Conditions for an energy difference from 2-RDM bounds: 8 electrons in 6 orbitals of carbamic acid

Carbamic acid (CH₃NO₂, SMILES NC(=O)O, with its heavy atoms numbered from the left). It lies in the xy plane. Bond lengths in Å: C–O3 1.20; N–H6 1.00. We keep 8 electrons in 6 delocalized RHF/6-31G orbitals, named by their main parts, and freeze the other 24. Filled in the mean field: 1 = σ(N–H6), 2 = πz(C–O3) + pz(N), 3 = p(O3), 4 = πz(C–O3) − pz(N). Empty: 5 = πz*(C–O3), 6 = σ*(N–H6).

H = Σ h_pq E_pq + ½ Σ (pq|rs)(E_pq E_rs − δ_qr E_ps), where E_pq = a_p†a_q + b_p†b_q, and a and b annihilate up and down electrons. Our bounds are for this finite model, defined by these rounded integrals, with h_pq = h_qp, (pq|rs) = (qp|rs) = (rs|pq) and all others zero. Repulsion integrals under 4 were replaced by their mean field. All energies are in millihartree.
h11 = −3593, h22 = −3261, h33 = −3352, h44 = −3179, h55 = −2717, h66 = −2444, h13 = −25, h16 = −346, h24 = −85, h25 = 211, h36 = −5, h45 = 74
(11|11) = 767, (11|22) = 339, (11|33) = 229, (11|44) = 433, (11|55) = 308, (11|66) = 682, (22|22) = 446, (22|33) = 452, (22|44) = 420, (22|55) = 456, (22|66) = 313, (33|33) = 725, (33|44) = 396, (33|55) = 438, (33|66) = 218, (44|44) = 465, (44|55) = 390, (44|66) = 395, (55|55) = 527, (55|66) = 286, (66|66) = 673
(12|12) = 14, (14|14) = 33, (15|15) = 8, (16|16) = 168, (23|23) = 16, (24|24) = 167, (25|25) = 104, (26|26) = 7, (34|34) = 14, (35|35) = 10, (45|45) = 83, (46|46) = 15, (56|56) = 4
(11|13) = 28, (11|16) = 57, (11|24) = −146, (11|25) = −32, (11|36) = 8, (11|45) = 98, (22|16) = 56, (22|24) = 43, (22|25) = −8, (22|45) = −27, (33|13) = −16, (33|16) = 13, (33|24) = 178, (33|25) = −78, (33|36) = −6, (33|45) = −126, (44|13) = 6, (44|16) = 89, (44|24) = −31, (44|25) = −57, (44|45) = 16, (55|16) = 51, (55|24) = 50, (55|25) = 55, (55|45) = −22, (66|13) = 23, (66|24) = −127, (66|25) = −28, (66|36) = 5, (66|45) = 86
(12|14) = −22, (12|15) = −10, (12|26) = 8, (12|46) = −12, (12|56) = −7, (13|16) = 4, (13|24) = −13, (13|45) = 9, (14|15) = 16, (14|26) = −12, (14|46) = 18, (14|56) = 10, (15|26) = −6, (15|46) = 9, (15|56) = 5, (16|24) = −52, (16|25) = −11, (16|36) = 7, (16|45) = 38, (23|34) = 14, (23|35) = −10, (24|25) = −25, (24|36) = −6, (24|45) = −111, (25|45) = 32, (26|46) = −10, (26|56) = −5, (34|35) = −10, (36|45) = 4, (46|56) = 8

Let Δ be the energy of the lowest doublet with 7 electrons less that of the lowest singlet with 8, which is an ionization energy within these orbitals. The difference of two lower bounds only estimates Δ. A rigorous window takes each lower bound against the other state's upper bound, so its width is the sum of the two gaps. Which conditions narrow it? The variational 2-RDM (two-electron reduced density matrix) lower bound, or bootstrap, is a semidefinite program. Its unknowns are the one- and two-body moments (expectation values), and it minimizes ⟨H⟩ under conditions that the true state meets. The moments that it finds, the minimizer, need not be those of any state. They can be taken real, and averaged over spin rotations and the changes of orbitals' signs that leave H unchanged. For an open shell, averaging over rotations makes the program smaller but the bound weaker. We start with the sum rules ⟨N⟩ = 8, ⟨E_pq N⟩ = 8⟨E_pq⟩ and ⟨S²⟩ = 0 for the singlet, or ⟨N⟩ = 7, ⟨E_pq N⟩ = 7⟨E_pq⟩ and ⟨S²⟩ = ¾ for the doublet, and with ⟨O†O⟩ ≥ 0 for every O that removes two electrons (the P condition), adds two (Q) or moves one (G). At each step we try further conditions, going on to larger ones, up to a limit, if none gains much. We shortlist them by their results, and from that list keep for both states the cheapest that narrows the window at least nine tenths as much as the best. Where a cost differs between the states we give the larger.

For orbital 1, say, n1 = E11, m1 = 2 − n1, q1 = n1 − 1, S1 is its spin, and z1, s1 and d1 project on zero, single and double occupation. Numbers are computed in floating point unless they are called proved. Proved bounds are rounded outwards. Unproved energies and gains can be off by 1 in their last digit, as we round them so that they add up. Working uses the printed numbers, an expectation value given without working uses the unrounded moments, and a 0 may be a small number rounded.

The upper bounds come from trial states. Their main configurations are given as the number of electrons in each orbital, with their weights rounded down.
With 8 electrons, the lowest singlet eigenvector is at −15815.089, with 222200 97.1%, 202220 0.78%, 022202 0.68%, 222020 0.60%, 212120 0.30%, 122111 0.15%.
With 7 electrons, the lowest doublet eigenvector is at −15420.990, with 222100 91.9%, 212110 4.5%, 202120 1.5%, 122101 0.73%, 022102 0.49%, 212200 0.17%.
They put Δ at 394.099.

Step 1. P, Q and G leave gaps of 0.860 and 5.307. So the difference of the two lower bounds has an error of −4.447, and the window on Δ has width 6.167.

We look at the singlet. We show a few of the moments, rounded, in units of 10⁻⁴. We mostly pick ones that differ a lot from the trial state's, or that a test below depends on.
moment | meaning | trial state | minimizer
z1 | σ(N–H6) empty | 71 | 72
m2n6 | holes in orbital 2 times electrons in σ*(N–H6) | 7 | 39
m4n6 | holes in orbital 4 times electrons in σ*(N–H6) | 25 | 58
n5n6 | electrons in πz*(C–O3) times electrons in σ*(N–H6) | 25 | 86
S1·S5 | spin correlation of σ(N–H6) and πz*(C–O3) | 4 | 10
E52² | a pair from orbital 2 to πz*(C–O3) | −1764 | −1806
E54² | a pair from orbital 4 to πz*(C–O3) | −1542 | −1619
Against the trial state, the minimizer changes the terms of H that move no electrons by +1.38. Among the others, it saves most on moving a pair from orbital 4 to πz*(C–O3) (−0.65), then a pair from orbital 2 to πz*(C–O3) (−0.43), then two electrons from σ(N–H6) and orbital 4 to πz*(C–O3) and σ*(N–H6) (−0.40).
With K = n5 + n6 electrons excited, ⟨K(K − 1)⟩/⟨K⟩ would be 1 for double excitations alone. It is 0.99 in the trial state and 1.19 in the minimizer, whose excitations come in larger bunches.

To find the numbered tests, we scan thousands of simple inequalities at the minimizer, and pick a few that it breaks, favouring short ones with a large estimated gain.

(1) The spin of πz*(C–O3) can couple to σ(N–H6) only while that holds one electron, and S1·S5 is −¾ in a singlet and ¼ in a triplet. So S1·S5 ≤ ¼ s1.
⟨¼ s1 − S1·S5⟩ = ¼(19) − 10 = −5.25, which is impossible. The trial state gives 1. Mixing in 5.25/6.25 ≈ 84% of the trial state would repair it, so alone it can close at most that much of the gap.

We look at the doublet.
moment | meaning | trial state | minimizer
m3 | holes in p(O3) | 4 | 118
q4 | excess electrons in orbital 4 | 25 | 140
m1n6 | holes in σ(N–H6) times electrons in σ*(N–H6) | 314 | 384
n5n6 | electrons in πz*(C–O3) times electrons in σ*(N–H6) | 23 | 276
E52² | a pair from orbital 2 to πz*(C–O3) | −2420 | −2829
Against the trial state, the minimizer changes the terms of H that move no electrons by +4.36. Among the others, it saves most on moving a pair from orbital 2 to πz*(C–O3) (−4.25), then a pair from σ(N–H6) to σ*(N–H6) (−1.98).

Erdahl's T2 condition is ⟨O†O + OO†⟩ ≥ 0 for any sum O of products of a creator followed by two annihilators. The three-body terms cancel.
(2) This tests the amplitude for moving two electrons from σ(N–H6) and πz*(C–O3) to orbital 2 and σ*(N–H6) with the T2 operators u = E51a6, v = E56a1 and w = E21a1, writing (u,v) for ⟨u†v + vu†⟩.
(u,u) = ⟨n6 + ½ m1n5 − ½ m1n6 − ½ n5n6 − 2 S1·S5⟩ = 235 + ½(216) − ½(384) − ½(276) − 2(17) = −21, which is already impossible
(v,v) = ⟨n6 + ½ m1n5 − ½ m1n6 − ½ n5n6 − 2 S5·S6⟩ = 235 + ½(216) − ½(384) − ½(276) − 2(−5) = 23
(w,w) = ⟨½ m2 + z1 − ½ m1m2⟩ = ½(861) + 79 − ½(141) = 439
(u,v) = ⟨−½ n6 − ¼ m1n5 + ¼ m1n6 + ¼ n5n6 + S1·S5 − S1·S6 + S5·S6⟩ = −½(235) − ¼(216) + ¼(384) + ¼(276) + 17 − (−57) + (−5) = 62.5
(u,w) = ⟨−½ E21E65 − ½ E61E25⟩ = −½(125) − ½(30) = −77.5
(v,w) = ⟨½ E21E65⟩ = ½(125) = 62.5
For O = 3u − 2v + w, (O,O) = 9(−21) + 4(23) + 439 − 12(62.5) + 6(−77.5) − 4(62.5) = −1123, which is impossible. The trial state gives 273. So alone it can close at most 1123/1396 ≈ 80% of the gap.

(3) An odd number of electrons in σ(N–H6), πz*(C–O3) and σ*(N–H6) leaves a net spin. With Y = m1 + n5 − n6 − 1 and T = S1 − S5 + S6, Y + 2Tz is odd, so its square is at least 1, and averaging over rotations gives 3Y² + 4T² ≥ 3.
⟨Y²⟩ = ⟨1 − m1 − n5 + 3 n6 + 2 z1 + 2 d5 + 2 d6 + 2 m1n5 − 2 m1n6 − 2 n5n6⟩ = 10000 − 237 − 841 + 3(235) + 2(79) + 2(251) + 2(75) + 2(216) − 2(384) − 2(276) = 9549
⟨T²⟩ = ⟨¾ s1 + ¾ s5 + ¾ s6 − 2 S1·S5 + 2 S1·S6 − 2 S5·S6⟩ = ¾(79) + ¾(338) + ¾(85) − 2(17) + 2(−57) − 2(−5) = 238.5
⟨3Y² + 4T² − 3⟩ = 3(9549) + 4(238.5) − 30000 = −399, which is impossible. The trial state gives 135.

T1 is like T2, but for products of three annihilators. T2′ extends T2 by letting each of its two squares add its own single annihilators, on any of the same orbitals, to O. Braces limit O to some orbitals. Three sets in braces give the orbitals for each of O's three factors. Doublet or quartet limits O to that spin. We can ask that a few orbitals have a positive reduced density matrix, with only the electron numbers and spins that the other orbitals can complete. Its higher moments are new unknowns, shared with any other condition on those orbitals.
A condition's cost is its number of Lagrange multipliers: one for an equation or inequality, and r(r + 1)/2 for each spin block with r rows, which makes 2034 for P, Q and G. Its gain is the rise in the bound when we add it and solve again.
To search for good orbitals for a type of condition, we estimate the gains of many choices for one state, solve with up to three of the most promising, and list the best for that state. Other candidates may just take the orbitals of a numbered test. In all we solve with 19 conditions, and list 10.
condition | cost | singlet's gain | doublet's gain | error | width
(1) alone | 1 | 0.017 | 0.000 | −4.464 | 6.150
(2) alone | 1 | 0.000 | 0.157 | −4.290 | 6.010
T2 on {2,5}†{1}{1,6} | 24 | 0.114 | 0.218 | −4.343 | 5.835
T1 on {2,4,5} | 37 | 0.148 | 0.567 | −4.028 | 5.452
T2 on {4,5} | 39 | 0.000 | 0.040 | −4.407 | 6.127
quartet T2 on {2,4,5} | 45 | 0.087 | 0.666 | −3.868 | 5.414
(3) for every choice of orbitals | 60 | 0.000 | 0.094 | −4.353 | 6.073
density matrix of {1,5,6} | 104 | 0.180 | 0.288 | −4.339 | 5.699
T2′ on {2,5}†{1}{1,6} | 108 | 0.114 | 0.229 | −4.332 | 5.824
T2 on {2,5}†{2,4}{4,5} | 126 | 0.064 | 0.845 | −3.666 | 5.258
We keep T2 on {2,5}†{2,4}{4,5}, and the gaps become 0.796 and 4.462.

Step 2. The doublet has the larger gap.
moment | meaning | trial state | minimizer
m3 | holes in p(O3) | 4 | 95
q4 | excess electrons in orbital 4 | 25 | 127
z1 | σ(N–H6) empty | 54 | 79
m1n6 | holes in σ(N–H6) times electrons in σ*(N–H6) | 314 | 382
E52² | a pair from orbital 2 to πz*(C–O3) | −2420 | −2682

The negative eigenvalues of the whole T1 matrix, over spin orbitals, add up to −868 in those units, with most weight on products of the orbitals 146 (18%), 126 (14%), 245 (13%) and 155 (6%). Those of T2 add up to −3897, led by 5†26 (7%), 5†16 (6%), 4†16 (4%) and 6†46 (4%).

(4) An odd number of electrons in σ(N–H6), orbital 4 and σ*(N–H6) leaves a net spin. With Y = m1 − q4 − n6 and T = S1 + S4 + S6, Y + 2Tz is odd, so 3Y² + 4T² ≥ 3.
⟨Y²⟩ = ⟨1 + m1 + n6 + 2 z1 − s4 + 2 d6 − 2 m1q4 − 2 m1n6 + 2 q4n6⟩ = 10000 + 234 + 233 + 2(79) − 9831 + 2(77) − 2(71) − 2(382) + 2(49) = 140
⟨T²⟩ = ⟨¾ s1 + ¾ s4 + ¾ s6 + 2 S1·S4 + 2 S1·S6 + 2 S4·S6⟩ = ¾(77) + ¾(9831) + ¾(79) + 2(−54) + 2(−57) + 2(14) ≈ 7296
⟨3Y² + 4T² − 3⟩ = 3(140) + 4(7296) − 30000 = −396, which is impossible. The trial state gives 44.

(5) W = 2 S1·S6 + S1·S4 vanishes unless σ(N–H6) has an unpaired electron. If only orbital 6 has one too, W ≥ −3/2, and if only 4 has, W ≥ −¾. If both have, W is ¾ in the quartet and −¾ ± ½√3 in the doublets. So, rounding down, W ≥ −(13/8) s1.
⟨(13/8) s1 + 2 S1·S6 + S1·S4⟩ = (13/8)(77) + 2(−57) + (−54) ≈ −43, which is impossible. The trial state gives 12.6.

We solve with 12 conditions, and list 6.
condition | cost | singlet's gain | doublet's gain | error | width
(4) alone | 1 | 0.000 | 0.136 | −3.530 | 5.122
quartet T2 on {1,6} | 3 | 0.000 | 0.008 | −3.658 | 5.250
T2 on {1,6} | 39 | 0.000 | 0.008 | −3.658 | 5.250
T2 on {2,4,5}†{1,6}{1,6} | 84 | 0.146 | 0.982 | −2.830 | 4.130
density matrix of {1,4,6} | 104 | 0.107 | 0.598 | −3.175 | 4.553
T2′ on {4,5}†{6}{1,6} | 108 | 0.081 | 0.362 | −3.385 | 4.815
We keep T2 on {2,4,5}†{1,6}{1,6}, and the gaps become 0.650 and 3.480.

Step 3. The doublet has the larger gap.
moment | meaning | trial state | minimizer
z1 | σ(N–H6) empty | 54 | 77
m1n5 | holes in σ(N–H6) times electrons in πz*(C–O3) | 24 | 271
m3n5 | holes in p(O3) times electrons in πz*(C–O3) | 5 | 81
n5n6 | electrons in πz*(C–O3) times electrons in σ*(N–H6) | 23 | 262
E52² | a pair from orbital 2 to πz*(C–O3) | −2420 | −2654

(6) X = m2 + m3 − n5, or 4 less the electrons in orbital 2, p(O3) and πz*(C–O3), takes integer values, so X² ≥ X.
⟨X⟩ = ⟨m2 + m3 − n5⟩ = 834 + 97 − 822 = 109
⟨X²⟩ = ⟨m2 + m3 + n5 + 2 z2 + 2 z3 + 2 d5 + 2 m2m3 − 2 m2n5 − 2 m3n5⟩ = 834 + 97 + 822 + 2(200) + 2(4) + 2(205) + 2(35) − 2(1197) − 2(81) = 85
⟨½X(X − 1)⟩ = ½(85) − ½(109) = −12, which is impossible. The trial state gives 19.2. So alone it can close at most 12/31.2 ≈ 38% of the gap.

(7) The spin of σ(N–H6) can't pair fully with orbitals 2, 4 and 6 at once. They have spin j ≤ 3/2, and its product with a spin ½ is at least −(j + 1)/2. So S1·(S2 + S4 + S6) ≥ −(5/4) s1.
⟨(5/4) s1 + S1·S2 + S1·S4 + S1·S6⟩ = (5/4)(78) + (−19) + (−33) + (−59) = −13.5, which is impossible. The trial state gives 30. So alone it can close at most 13.5/43.5 ≈ 31% of the gap.

We solve with 22 conditions, and list 10. From a long list like this one we also drop some at random, but never the best of all for that state.
condition | cost | singlet's gain | doublet's gain | error | width
(7) alone | 1 | 0.000 | 0.036 | −2.794 | 4.094
(6) alone | 1 | 0.000 | 0.019 | −2.811 | 4.111
(6) for every choice of orbitals | 20 | 0.000 | 0.019 | −2.811 | 4.111
T1 on {1,4,6} | 37 | 0.000 | 0.245 | −2.585 | 3.885
T2′ on {1,6}†{1}{6} | 39 | 0.000 | 0.010 | −2.820 | 4.120
quartet T2 on {1,4,6} | 45 | 0.000 | 0.171 | −2.659 | 3.959
T2 on {1,4,5}†{1}{2,4,6} | 216 | 0.005 | 0.451 | −2.384 | 3.674
T1 on {1,2,4,6} | 220 | 0.047 | 1.052 | −1.825 | 3.031
quartet T2 on {1,4,5,6} | 300 | 0.056 | 0.758 | −2.128 | 3.316
density matrices of {1,2,6}, {1,4,6} and {2,4,5} | 312 | 0.149 | 1.031 | −1.948 | 2.950
We keep T1 on {1,2,4,6}, and the gaps become 0.603 and 2.428.

Step 4. The doublet has the larger gap.
moment | meaning | trial state | minimizer
m3 | holes in p(O3) | 4 | 65
m2n5 | holes in orbital 2 times electrons in πz*(C–O3) | 1138 | 1196
m2q4 | holes in orbital 2 times excess electrons in orbital 4 | 39 | 67
n5n6 | electrons in πz*(C–O3) times electrons in σ*(N–H6) | 23 | 169
E52² | a pair from orbital 2 to πz*(C–O3) | −2420 | −2648

(8) An odd number of electrons in orbitals 2, 4 and 5 leaves a net spin. With Y = m2 − q4 − n5 and T = S2 + S4 + S5, Y + 2Tz is odd, so 3Y² + 4T² ≥ 3.
⟨Y²⟩ = ⟨1 + m2 + n5 + 2 z2 − s4 + 2 d5 − 2 m2q4 − 2 m2n5 + 2 q4n5⟩ = 41
⟨T²⟩ = ⟨¾ s2 + ¾ s4 + ¾ s5 + 2 S2·S4 + 2 S2·S5 + 2 S4·S5⟩ = 7458
⟨3Y² + 4T² − 3⟩ = 3(41) + 4(7458) − 30000 = −45, which is impossible. The trial state gives 40. So alone it can close at most 45/85 ≈ 53% of the gap.

(9) X = q4 + n5 − m2, the electrons in orbitals 2, 4 and 5 less 3, takes integer values, so X² ≥ X.
⟨X⟩ = ⟨q4 + n5 − m2⟩ = 75 + 818 − 830 = 63
⟨X²⟩ = ⟨1 + m2 + n5 + 2 z2 − s4 + 2 d5 − 2 m2q4 − 2 m2n5 + 2 q4n5⟩ = 10000 + 830 + 818 + 2(199) − 9897 + 2(203) − 2(67) − 2(1196) + 2(6) = 41
⟨½X(X − 1)⟩ = ½(41) − ½(63) = −11, which is impossible. The trial state gives 2.9.

We solve with 31 conditions, and list 10.
condition | cost | singlet's gain | doublet's gain | error | width
(8) alone | 1 | 0.000 | 0.011 | −1.814 | 3.020
density matrix of {1,3} | 15 | 0.000 | 0.001 | −1.824 | 3.030
(9) for every choice of orbitals | 20 | 0.000 | 0.018 | −1.807 | 3.013
density matrix of {2,4,5} | 104 | 0.103 | 0.480 | −1.448 | 2.448
T1 on {1,2,4,5} | 220 | 0.062 | 0.266 | −1.621 | 2.703
T2 on {1,2,4,5}†{1}{1,3,4,5,6} | 802 | 0.107 | 0.216 | −1.716 | 2.708
density matrix of {2,4,5,6} | 846 | 0.346 | 0.897 | −1.274 | 1.788
T1 on {1,3,4,5,6} | 875 | 0.005 | 0.355 | −1.475 | 2.671
quartet T2 on {1,2,4,5,6} | 1275 | 0.441 | 0.394 | −1.872 | 2.196
T2′ on {1,2,4}†{2,5,6}{4,5,6} | 1549 | 0.206 | 0.547 | −1.484 | 2.278
We keep the density matrix of {2,4,5,6}, and the gaps become 0.257 and 1.531.

Step 5. The doublet has the larger gap.
moment | meaning | trial state | minimizer
m3 | holes in p(O3) | 4 | 51
m1m3 | holes in σ(N–H6) times holes in p(O3) | 0 | 50
m3n6 | holes in p(O3) times electrons in σ*(N–H6) | 1 | 61
E52² | a pair from orbital 2 to πz*(C–O3) | −2420 | −2516
E42E63 | electrons from orbital 2 to orbital 4 and from p(O3) to σ*(N–H6) | 67 | 457

(10) This tests the amplitude for moving two electrons from orbital 2 and p(O3) to orbital 4 and σ*(N–H6) with the T2 operators u = E31a6, v = E36a1 and w = E42a1.
(u,u) = ⟨m1 − ½ m1m3 − ½ m1n6 + ½ m3n6 − 2 S1·S3⟩ = 41
(v,v) = ⟨m1 − ½ m1m3 − ½ m1n6 + ½ m3n6 − 2 S3·S6⟩ = 60
(w,w) = ⟨1 − ½ m1 − ½ m2 − q4 + ½ m1m2 + ½ m1q4 + ½ m2q4 − 2 S2·S4⟩ = 9743
(u,v) = ⟨−½ m1 + ¼ m1m3 + ¼ m1n6 − ¼ m3n6 + S1·S3 − S1·S6 + S3·S6⟩ = 40
(u,w) = ⟨−½ E42E63⟩ = −228
(v,w) = ⟨E42E63⟩ = 457
For O = 14u − 14v + w, (O,O) = 196(41) + 196(60) + 9743 − 392(40) + 28(−228) − 28(457) = −5321, which is impossible. The trial state gives 12915. So alone it can close at most 5321/18236 ≈ 29% of the gap.

We solve with 19 conditions, and list 9.
condition | cost | singlet's gain | doublet's gain | error | width
(10) alone | 1 | 0.000 | 0.010 | −1.264 | 1.778
(10) with any coefficients | 6 | 0.000 | 0.011 | −1.263 | 1.777
T2 on {1,6}†{1,6}{2,4,5} | 378 | 0.077 | 0.344 | −1.007 | 1.367
T1 on {1,2,4,5,6} | 875 | 0.066 | 0.509 | −0.831 | 1.213
quartet T2 on {1,2,4,5,6} | 1275 | 0.115 | 0.253 | −1.136 | 1.420
T2′ on {1,3,6}†{1,6}{2,4,5} | 1347 | 0.088 | 0.409 | −0.953 | 1.291
all of T1 | 2695 | 0.113 | 0.842 | −0.545 | 0.833
T2′ on {1,4,5,6} | 2928 | 0.039 | 0.342 | −0.971 | 1.407
T2′ on {1,2,4,5,6}†{1,4,5}{1,4,5,6} | 4120 | 0.120 | 0.539 | −0.855 | 1.129
We keep all of T1, and the gaps become 0.144 and 0.689.

Step 6. The doublet has the larger gap.
moment | meaning | trial state | minimizer
m3 | holes in p(O3) | 4 | 50
q4 | excess electrons in orbital 4 | 25 | 62
s4 | orbital 4 singly occupied | 9939 | 9907
E54 | an electron from orbital 4 to πz*(C–O3) | 104 | 85
E61E54 | electrons from σ(N–H6) to σ*(N–H6) and from orbital 4 to πz*(C–O3) | −223 | −288

We solve with 12 conditions, and list 6.
condition | cost | singlet's gain | doublet's gain | error | width
density matrix of {1,4,5,6} | 846 | 0.059 | 0.254 | −0.350 | 0.520
T1 on {1,2,3,4,5} | 875 | 0.000 | 0.000 | −0.545 | 0.833
density matrices of {1,2,4,6} and {1,4,5,6} | 1692 | 0.068 | 0.379 | −0.234 | 0.386
T2 on {1,3,4,6} | 2380 | 0.000 | 0.003 | −0.542 | 0.830
T2 on {1,2,4,5,6}†{1,2,4}{4,5,6} | 4475 | 0.020 | 0.012 | −0.553 | 0.801
T2′ on {1,2,4,5,6} | 10455 | 0.084 | 0.474 | −0.155 | 0.275
We keep T2′ on {1,2,4,5,6}, and the gaps become 0.060 and 0.215.

For comparison, P, Q and G would leave 0.260 and 1.343 with all of T1 at a cost of 2695, or 0.007 and 0.136 with all of T2′ at a cost of 30201.

For the member of the multiplet with Sz = S, which S₊ annihilates, instead of the average over rotations, P, Q and G alone would cost 5772 and leave an energy gap of 1.700 for the doublet.

For the conditions that we kept, the Lagrange multipliers write H as a constant plus terms with nonnegative expectation values (a sum-of-squares certificate, too long to print). Rounding them and the trial states, checking in exact arithmetic and rounding the result outwards proves −15815.150 ≤ E(singlet) ≤ −15815.088 and −15421.206 ≤ E(doublet) ≤ −15420.990.
So 393.882 ≤ Δ ≤ 394.160.